Lehmann's and Ritz's bounds from two functions for a linear rotor in an axial field

(a) A linear rotor has H = L² + V with V = (1/2) cos θ − cos³θ, in units of its rotational constant. E₀ < E₁ < … are its levels with L_z = 1. Enclose E₀ and E₁ with 2 × 2 matrices.
(b) As in (a), with V = (1/2) cos θ − 2 cos³θ.
(c) As in (a), with V = (1/2) cos θ − 4 cos³θ.

Bounds, including those on roots, are rounded outwards (lower ones down, upper ones up). Percentage gaps come from the rounded numbers as printed.

(a) Writing ψ = f(θ) sin θ e^(iϕ) turns H into −∇² + V on f, where ∇²f = f″ + 3f′ cot θ, with weight sin³θ, and V gains the constant 2. With c = cos θ ∈ [−1, 1] and the constant 2 included, V = −c³ + c/2 + 2.

Without V, level n is n(n + 3). Since
  V − 3/2 = −c³ + c/2 + 1/2 = (1 − c)[(c + 1/2)² + 1/4] ≥ 0
min–max gives E₂ ≥ 10 + 3/2 = 23/2.

Put K = H − 23/2, and take χ₁ = 1 and χ₂ = c. Then Kχ₁ = −c³ + c/2 − 19/2 and Kχ₂ = −c⁴ + c²/2 − 11c/2. Averaging over the normalized measure, ⟨cⁿ⁺²⟩/⟨cⁿ⟩ = (n + 1)/(n + 5) and odd moments vanish, so ⟨c²⟩ = 1/5, ⟨c⁴⟩ = 3/35, ⟨c⁶⟩ = 1/21 and ⟨c⁸⟩ = 1/33. Then
  A₁₁ = (χ₁, Kχ₁) = ⟨−c³ + c/2 − 19/2⟩ = −19/2
  A₁₂ = (χ₁, Kχ₂) = ⟨−c⁴ + c²/2 − 11c/2⟩ = −3/35 + 1/10 = 1/70
  A₂₂ = (χ₂, Kχ₂) = ⟨−c⁵ + c³/2 − 11c²/2⟩ = −11/10
  B₁₁ = (Kχ₁, Kχ₁) = ⟨c⁶ − c⁴ + 19c³ + c²/4 − 19c/2 + 361/4⟩ = 1/21 − 3/35 + 1/20 + 361/4 = 3791/42
  B₁₂ = (Kχ₁, Kχ₂) = ⟨c⁷ − c⁵ + 15c⁴ + c³/4 − 15c²/2 + 209c/4⟩ = 9/7 − 3/2 = −3/14
  B₂₂ = (Kχ₂, Kχ₂) = ⟨c⁸ − c⁶ + 11c⁵ + c⁴/4 − 11c³/2 + 121c²/4⟩ = 1/33 − 1/21 + 3/140 + 121/20 = 2797/462
and the overlaps are S = [[1, 0], [0, 1/5]]. A is negative definite, with determinant 12801/1225.

Write E = 23/2 − s. Ritz's det(A + sS) = 0 is 245s² − 3675s + 12801 = 0, with roots of at least 9.50025 and 5.49974. Lehmann's det(B + sA) = 0 is 1267299s² − 19015440s + 66265850 = 0, with roots of at most 9.50141 and 5.5033. The latter is Ritz's method for 1/K on the vectors Kχ, and gives lower bounds on E₀ and E₁, since K has no third negative level.

So 1.99859 ≤ E₀ ≤ 1.99975 and 5.99670 ≤ E₁ ≤ 6.00026, gaps of 0.029% and 0.089% of the numerical spacing. The uncertified numerical values are 1.999140 and 5.998647.

(b) With c = cos θ ∈ [−1, 1] and the constant 2 included, V = −2c³ + c/2 + 2.

Without V, level n is n(n + 3). Since
  V − 1/2 = −2c³ + c/2 + 3/2 = (1 − c)[2(c + 1/2)² + 1] ≥ 0
min–max gives E₂ ≥ 10 + 1/2 = 21/2.

Put K = H − 21/2, and take χ₁ = 1 and χ₂ = c. Then Kχ₁ = −2c³ + c/2 − 17/2 and Kχ₂ = −2c⁴ + c²/2 − 9c/2. Averaging over the normalized measure, ⟨cⁿ⁺²⟩/⟨cⁿ⟩ = (n + 1)/(n + 5) and odd moments vanish, so ⟨c²⟩ = 1/5, ⟨c⁴⟩ = 3/35, ⟨c⁶⟩ = 1/21 and ⟨c⁸⟩ = 1/33. Then
  A₁₁ = (χ₁, Kχ₁) = ⟨−2c³ + c/2 − 17/2⟩ = −17/2
  A₁₂ = (χ₁, Kχ₂) = ⟨−2c⁴ + c²/2 − 9c/2⟩ = −6/35 + 1/10 = −1/14
  A₂₂ = (χ₂, Kχ₂) = ⟨−2c⁵ + c³/2 − 9c²/2⟩ = −9/10
  B₁₁ = (Kχ₁, Kχ₁) = ⟨4c⁶ − 2c⁴ + 34c³ + c²/4 − 17c/2 + 289/4⟩ = 4/21 − 6/35 + 1/20 + 289/4 = 15187/210
  B₁₂ = (Kχ₁, Kχ₂) = ⟨4c⁷ − 2c⁵ + 26c⁴ + c³/4 − 13c²/2 + 153c/4⟩ = 78/35 − 13/10 = 13/14
  B₂₂ = (Kχ₂, Kχ₂) = ⟨4c⁸ − 2c⁶ + 18c⁵ + c⁴/4 − 9c³/2 + 81c²/4⟩ = 4/33 − 2/21 + 3/140 + 81/20 = 631/154
and the overlaps are S = [[1, 0], [0, 1/5]]. A is negative definite, with determinant 1873/245.

Write E = 21/2 − s. Ritz's det(A + sS) = 0 is 49s² − 637s + 1873 = 0, with roots of at least 8.5063 and 4.4936. Lehmann's det(B + sA) = 0 is 309045s² − 4033704s + 11943890 = 0, with roots of at most 8.5116 and 4.5407.

So 1.9884 ≤ E₀ ≤ 1.9937 and 5.9593 ≤ E₁ ≤ 6.0064, gaps of 0.13% and 1.2% of the numerical spacing. The uncertified numerical values are 1.99117 and 5.97780.

(c) With c = cos θ ∈ [−1, 1] and the constant 2 included, V = −4c³ + c/2 + 2.

Without V, level n is n(n + 3). Since
  V + 3/2 = −4c³ + c/2 + 7/2 = (1 − c)[4(c + 1/2)² + 5/2] ≥ 0
min–max gives E₂ ≥ 10 − 3/2 = 17/2.

Put K = H − 17/2, and take χ₁ = 1 and χ₂ = c. Then Kχ₁ = −4c³ + c/2 − 13/2 and Kχ₂ = −4c⁴ + c²/2 − 5c/2. Averaging over the normalized measure, ⟨cⁿ⁺²⟩/⟨cⁿ⟩ = (n + 1)/(n + 5) and odd moments vanish, so ⟨c²⟩ = 1/5, ⟨c⁴⟩ = 3/35, ⟨c⁶⟩ = 1/21 and ⟨c⁸⟩ = 1/33. Then
  A₁₁ = (χ₁, Kχ₁) = ⟨−4c³ + c/2 − 13/2⟩ = −13/2
  A₁₂ = (χ₁, Kχ₂) = ⟨−4c⁴ + c²/2 − 5c/2⟩ = −12/35 + 1/10 = −17/70
  A₂₂ = (χ₂, Kχ₂) = ⟨−4c⁵ + c³/2 − 5c²/2⟩ = −1/2
  B₁₁ = (Kχ₁, Kχ₁) = ⟨16c⁶ − 4c⁴ + 52c³ + c²/4 − 13c/2 + 169/4⟩ = 16/21 − 12/35 + 1/20 + 169/4 = 8971/210
  B₁₂ = (Kχ₁, Kχ₂) = ⟨16c⁷ − 4c⁵ + 36c⁴ + c³/4 − 9c²/2 + 65c/4⟩ = 108/35 − 9/10 = 153/70
  B₂₂ = (Kχ₂, Kχ₂) = ⟨16c⁸ − 4c⁶ + 20c⁵ + c⁴/4 − 5c³/2 + 25c²/4⟩ = 16/33 − 4/21 + 3/140 + 5/4 = 3617/2310
and the overlaps are S = [[1, 0], [0, 1/5]]. A is negative definite, with determinant 3909/1225.

Write E = 17/2 − s. Ritz's det(A + sS) = 0 is 245s² − 2205s + 3909 = 0, with roots of at least 6.5724 and 2.4275. Lehmann's det(B + sA) = 0 is 386991s² − 3695928s + 7532654 = 0, with roots of at most 6.6023 and 2.9482.

So 1.8977 ≤ E₀ ≤ 1.9276 and 5.5518 ≤ E₁ ≤ 6.0725, gaps of 0.75% and 13% of the numerical spacing. The uncertified numerical values are 1.91511 and 5.88937.